Anticommuting sets for nine Pauli strings on three qubits

Each site has a spin ½ with Pauli matrices X, Y, Z, and a string is a product of these. Enclose the lowest eigenvalue E₀ of
  (a) H = −2X₂ − 2X₃ − 3Z₁X₂ − 2X₁Z₂ + 2X₁X₃ − Y₁Y₃ − 3Z₂Z₃ − 3X₂Y₃ + 3Z₁Z₂Y₃
  (b) H = −2X₂ + X₃ − Z₁X₂ − X₁Z₂ − 2X₁X₃ + 2Y₁Y₃ − Z₂Z₃ − 2X₂Y₃ + 2Z₁Z₂Y₃
  (c) H = 3X₂ + 3X₃ + Z₁X₂ + 3X₁Z₂ − 2X₁X₃ − 3Y₁Y₃ + Z₂Z₃ + 2X₂Y₃ + Z₁Z₂Y₃

Bounds are rounded outwards (lower ones down, upper ones up). Percentages come from the rounded numbers as printed.

(a) Giving each term its own lowest eigenvalue, E₀ ≥ −21. These terms anticommute:
  X₂ with X₁Z₂, Z₂Z₃, Z₁Z₂Y₃
  X₃ with Y₁Y₃, Z₂Z₃, X₂Y₃, Z₁Z₂Y₃
  Z₁X₂ with X₁X₃, Y₁Y₃, Z₂Z₃, Z₁Z₂Y₃
  X₁Z₂ with Y₁Y₃, X₂Y₃, Z₁Z₂Y₃
  X₁X₃ with Z₂Z₃, X₂Y₃
  Y₁Y₃ with Z₂Z₃, Z₁Z₂Y₃
  Z₂Z₃ with Z₁Z₂Y₃
  X₂Y₃ with Z₁Z₂Y₃
A sum Σ aP of mutually anticommuting strings squares to Σ a², so it is at least −√(Σ a²). Splitting the terms into such groups,
  −2X₂ − 2X₁Z₂ ≥ −√(4 + 4) = −2√2
  −3Z₁X₂ + 2X₁X₃ − 3Z₂Z₃ ≥ −√(9 + 4 + 9) = −√22
  −2X₃ − 3X₂Y₃ + 3Z₁Z₂Y₃ ≥ −√(4 + 9 + 9) = −√22
  −Y₁Y₃ ≥ −1
and E₀ ≥ −1 − 2√2 − 2√22 ≥ −13.2093.

Putting a = ⟨P⟩ gives Σ⟨P⟩² ≤ 1 on any such set. These inequalities can be added with weights, even where the sets overlap. The weighted sets
  5 × {Z₁X₂, X₁X₃, Z₂Z₃}
  4 × {X₂, X₁Z₂, Z₁Z₂Y₃}
  3 × {Z₁X₂, Y₁Y₃, Z₂Z₃, Z₁Z₂Y₃}
  1 × {X₁Z₂, X₂Y₃, Z₁Z₂Y₃}
  5 × {X₃, X₂Y₃, Z₁Z₂Y₃}
add up to 4⟨X₂⟩² + 5⟨X₃⟩² + 8⟨Z₁X₂⟩² + 5⟨X₁Z₂⟩² + 5⟨X₁X₃⟩² + 3⟨Y₁Y₃⟩² + 8⟨Z₂Z₃⟩² + 6⟨X₂Y₃⟩² + 13⟨Z₁Z₂Y₃⟩² ≤ 18. By Cauchy–Schwarz, with each squared coupling divided by its coefficient in that sum,
  ⟨H⟩² ≤ 18·(4/4 + 4/5 + 9/8 + 4/5 + 4/5 + 1/3 + 9/8 + 9/6 + 9/13) = 19131/130,
so E₀ ≥ −12.1311.

For an upper bound, take the state (unnormalized, with Z = 1 on ↑):
  (3 − 5i)|↑↑↑⟩ + (3 − i)|↑↑↓⟩ + (3 − 5i)|↑↓↑⟩ + 7|↑↓↓⟩ + 2|↓↑↑⟩ + i|↓↑↓⟩ − 2|↓↓↑⟩ + (−3 + 3i)|↓↓↓⟩ on sites 1, 2 and 3, with ⟨X₂⟩ = 54/77, ⟨X₃⟩ = 41/77, ⟨X₁Z₂⟩ = 32/77, ⟨X₁X₃⟩ = −37/77, ⟨Y₁Y₃⟩ = 3/11, ⟨Z₁X₂⟩ = 8/11, ⟨X₂Y₃⟩ = 51/77, ⟨Z₂Z₃⟩ = 4/11, ⟨Z₁Z₂Y₃⟩ = −31/77
This gives ⟨H⟩ = −2·(54/77) − 2·(41/77) − 3·(8/11) − 2·(32/77) + 2·(−37/77) − 3/11 − 3·(4/11) − 3·(51/77) + 3·(−31/77) = −11.

Hence −12.1311 ≤ E₀ ≤ −11, a gap of 10% of the trial energy's depth below the spectrum's mean (at 0). Numerically (uncertified) E₀ ≈ −11.0828, so the lower bound has 93% of the slack. In the numerical ground state the sets have Σ⟨P⟩² ≈ 0.92, 0.78, 0.88, 0.81, 0.88. Equality in the bound would need, among other things, ⟨Z₂Z₃⟩ ≈ 0.56, ⟨X₂Y₃⟩ ≈ 0.74 and ⟨Y₁Y₃⟩ ≈ 0.49, where that state has 0.44, 0.66 and 0.26.

(b) Term by term, E₀ ≥ −14. Grouping the terms,
  −2X₂ − X₁Z₂ ≥ −√(4 + 1) = −√5
  X₃ − Z₂Z₃ + 2Y₁Y₃ + 2Z₁Z₂Y₃ ≥ −√(1 + 1 + 4 + 4) = −√10
  −2X₁X₃ − 2X₂Y₃ ≥ −√(4 + 4) = −2√2
  −Z₁X₂ ≥ −1
and E₀ ≥ −1 − 2√2 − √5 − √10 ≥ −9.2268.

The weighted sets
  7 × {X₁X₃, X₂Y₃}
  6 × {X₂, X₁Z₂, Z₁Z₂Y₃}
  4 × {Z₁X₂, Y₁Y₃, Z₂Z₃, Z₁Z₂Y₃}
  4 × {X₃, Y₁Y₃, Z₂Z₃, Z₁Z₂Y₃}
add up to 6⟨X₂⟩² + 4⟨X₃⟩² + 4⟨Z₁X₂⟩² + 6⟨X₁Z₂⟩² + 7⟨X₁X₃⟩² + 8⟨Y₁Y₃⟩² + 8⟨Z₂Z₃⟩² + 7⟨X₂Y₃⟩² + 14⟨Z₁Z₂Y₃⟩² ≤ 21. By Cauchy–Schwarz,
  ⟨H⟩² ≤ 21·(4/6 + 1/4 + 1/4 + 1/6 + 4/7 + 4/8 + 1/8 + 4/7 + 4/14) = 569/8,
so E₀ ≥ −8.4336.

For an upper bound, take the state:
  5|↑↑↑⟩ + (−1 + i)|↑↑↓⟩ + 5|↑↓↑⟩ + (−2 + 3i)|↑↓↓⟩ − 2i|↓↑↑⟩ + 3|↓↑↓⟩ − |↓↓↑⟩ + 4|↓↓↓⟩ on sites 1, 2 and 3, with ⟨X₂⟩ = 84/95, ⟨X₃⟩ = −2/5, ⟨X₁Z₂⟩ = 4/19, ⟨X₁X₃⟩ = 14/19, ⟨Y₁Y₃⟩ = −14/19, ⟨Z₁X₂⟩ = 36/95, ⟨X₂Y₃⟩ = 56/95, ⟨Z₂Z₃⟩ = 21/95, ⟨Z₁Z₂Y₃⟩ = −32/95
This gives ⟨H⟩ = −2·(84/95) − 2/5 − 36/95 − 4/19 − 2·(14/19) + 2·(−14/19) − 21/95 − 2·(56/95) + 2·(−32/95) = −739/95 ≤ −7.7789.

Hence −8.4336 ≤ E₀ ≤ −7.7789, a gap of 8.4% of the trial energy's depth below the spectrum's mean (at 0). Numerically E₀ ≈ −7.8234, so the lower bound has 93% of the slack. In the ground state the sets have Σ⟨P⟩² ≈ 0.93, 0.93, 0.87, 0.88. Equality in the bound would need, among other things, ⟨Z₁X₂⟩ ≈ 0.62, ⟨X₃⟩ ≈ −0.62 and ⟨X₁Z₂⟩ ≈ 0.42, where that state has 0.33, −0.34 and 0.23.

(c) Term by term, E₀ ≥ −19. Grouping the terms,
  3X₂ + 3X₁Z₂ ≥ −√(9 + 9) = −3√2
  3X₃ + Z₂Z₃ − 3Y₁Y₃ + Z₁Z₂Y₃ ≥ −√(9 + 1 + 9 + 1) = −2√5
  −2X₁X₃ + 2X₂Y₃ ≥ −√(4 + 4) = −2√2
  Z₁X₂ ≥ −1
and E₀ ≥ −1 − 5√2 − 2√5 ≥ −12.5433.

The weighted sets
  1 × {Z₁X₂, X₁X₃, Z₂Z₃}
  3 × {X₁X₃, X₂Y₃}
  6 × {X₂, X₁Z₂, Z₁Z₂Y₃}
  1 × {Z₁X₂, Y₁Y₃, Z₂Z₃, Z₁Z₂Y₃}
  5 × {X₃, Y₁Y₃, Z₂Z₃, Z₁Z₂Y₃}
  1 × {X₃, X₂Y₃, Z₁Z₂Y₃}
add up to 6⟨X₂⟩² + 6⟨X₃⟩² + 2⟨Z₁X₂⟩² + 6⟨X₁Z₂⟩² + 4⟨X₁X₃⟩² + 6⟨Y₁Y₃⟩² + 7⟨Z₂Z₃⟩² + 4⟨X₂Y₃⟩² + 13⟨Z₁Z₂Y₃⟩² ≤ 17. By Cauchy–Schwarz,
  ⟨H⟩² ≤ 17·(9/6 + 9/6 + 1/2 + 9/6 + 4/4 + 9/6 + 1/7 + 4/4 + 1/13) = 26979/182,
so E₀ ≥ −12.1753.

For an upper bound, take the state:
  (3 + i)|↑↑↑⟩ − 6|↑↑↓⟩ + (−2 − 2i)|↑↓↑⟩ + 4|↑↓↓⟩ − 5|↓↑↑⟩ + (3 − i)|↓↑↓⟩ + 3|↓↓↑⟩ + i|↓↓↓⟩ on sites 1, 2 and 3, with ⟨X₂⟩ = −96/115, ⟨X₃⟩ = −82/115, ⟨X₁Z₂⟩ = −54/115, ⟨X₁X₃⟩ = 96/115, ⟨Y₁Y₃⟩ = 72/115, ⟨Z₁X₂⟩ = −32/115, ⟨X₂Y₃⟩ = −48/115, ⟨Z₂Z₃⟩ = −11/115, ⟨Z₁Z₂Y₃⟩ = −8/115
This gives ⟨H⟩ = 3·(−96/115) + 3·(−82/115) − 32/115 + 3·(−54/115) − 2·(96/115) − 3·(72/115) − 11/115 + 2·(−48/115) − 8/115 = −1251/115 ≤ −10.8782.

Hence −12.1753 ≤ E₀ ≤ −10.8782, a gap of 12% of the trial energy's depth below the spectrum's mean (at 0). Numerically E₀ ≈ −10.9454, so the lower bound has 95% of the slack. In the ground state the sets have Σ⟨P⟩² ≈ 0.74, 0.84, 0.93, 0.49, 0.89, 0.71. Equality in the bound would need, among other things, ⟨X₁Z₂⟩ ≈ −0.70, ⟨X₂Y₃⟩ ≈ −0.70 and ⟨Z₁X₂⟩ ≈ −0.70, where that state has −0.52, −0.45 and −0.30.